A Delsarte–Yudin test of an eigenspace embedding of the Petersen graph as a ground state of exp(−r²) on S⁴

N = 10 classical particles lie on the unit sphere in ℝ⁵, and r is the chord between two. The energy E sums exp(−r²) over all 45 pairs, and E₀ is its minimum. The candidate is the vertices of the Petersen graph, which is distance-regular with intersection array {3, 2; 1, 1}, projected on the eigenspace 1 of its adjacency matrix and normalized.

Bounds are rounded outwards (lower ones down, upper ones up). Unlike other decimals, differences from a bound (also as percentages) use its printed value.

A vertex has 3, 6 others at graph distances 1, 2. The eigenvalue equation for the inner products t_i at distance i reads 3t₁ = 1, 1 + 2t₂ = t₁, so they are 1/3, −1/3. Their squares sum to 2 over all vertices, which confirms the dimension 10/2 = 5.

With t = x·y = 1 − r²/2, a pair has f(t) = exp(2t − 2). The zonal polynomials of S⁴ are P₁ = t, P₂ = (5t² − 1)/4, P₃ = (7t³ − 3t)/4, … Decimals are calculated from unrounded values, and then rounded.
t | partners n | f | P₂ | P₃
−1/3 | 6 | 0.0694835 | −1/9 | 5/27
1/3 | 3 | 0.263597 | −1/9 | −5/27
So E/N = ½ Σ n f = 0.603846. The candidate's structure factors S_k = 1 + Σ n P_k are S₁ = 0, S₂ = 0, S₃ = 14/9, so it's a 2-design. Any configuration's S_k are sums of squares, and for h = Σ c_k P_k,
2E/N = 10c₀ − h(1) + Σ n (f − h) + Σ_(k≥1) c_k S_k.
A bound needs h ≤ f and c₁, c₂, … ≥ 0.

Interpolating f at its own −1/3, −1/3, 1/3, 1/3 gives Newton coefficients 0.0694835, 0.138967, 0.228305, 0.188595, and h = 0.192422 + 0.351042 P₁ + 0.232936 P₂ + 0.107769 P₃. It proves E₀/N ≥ 0.5200, and misses the candidate by (c₃S₃)/2 ≈ 0.0838.

In an ideal 2-design, the 9 partners would have Σt = −1, Σt² = 1. Radau quadrature puts them at −1 and the root of t, with weights 1, 8. The divided differences of f at −1, 0, 0 are
order 0: 0.0183156, 0.135335, 0.135335
order 1: 0.11702, 0.270671
order 2: 0.153651
Newton's products expand as
t + 1 = 1 + P₁
(t + 1)t = 1/5 + P₁ + (4/5) P₂
So h = 0.166065 + 0.270671 P₁ + 0.122921 P₂. The slack f − h = (t + 1)t² f⁽³⁾(ξ)/6 is nonnegative, like every derivative of f. Hence E₀/N ≥ (10c₀ − h(1))/2 ≈ (10 × 0.166065 − 0.559657)/2, and
0.5504 ≤ E₀/N ≤ 0.6039.

These bounds differ by 0.0535, which is 19% of the 0.286 saved over random positions. Of the slack, 41.0% comes from t = −1/3 and 59.0% from t = 1/3. The candidate is not a ground state: numerical descent reaches a verified E/N ≤ 0.5505, which is below the candidate's E/N by 0.0533, or over 99% of the gap. So 0.5504 ≤ E₀/N ≤ 0.5505.

Lower degrees give 0.48 (degree 1, contacts at −0.111).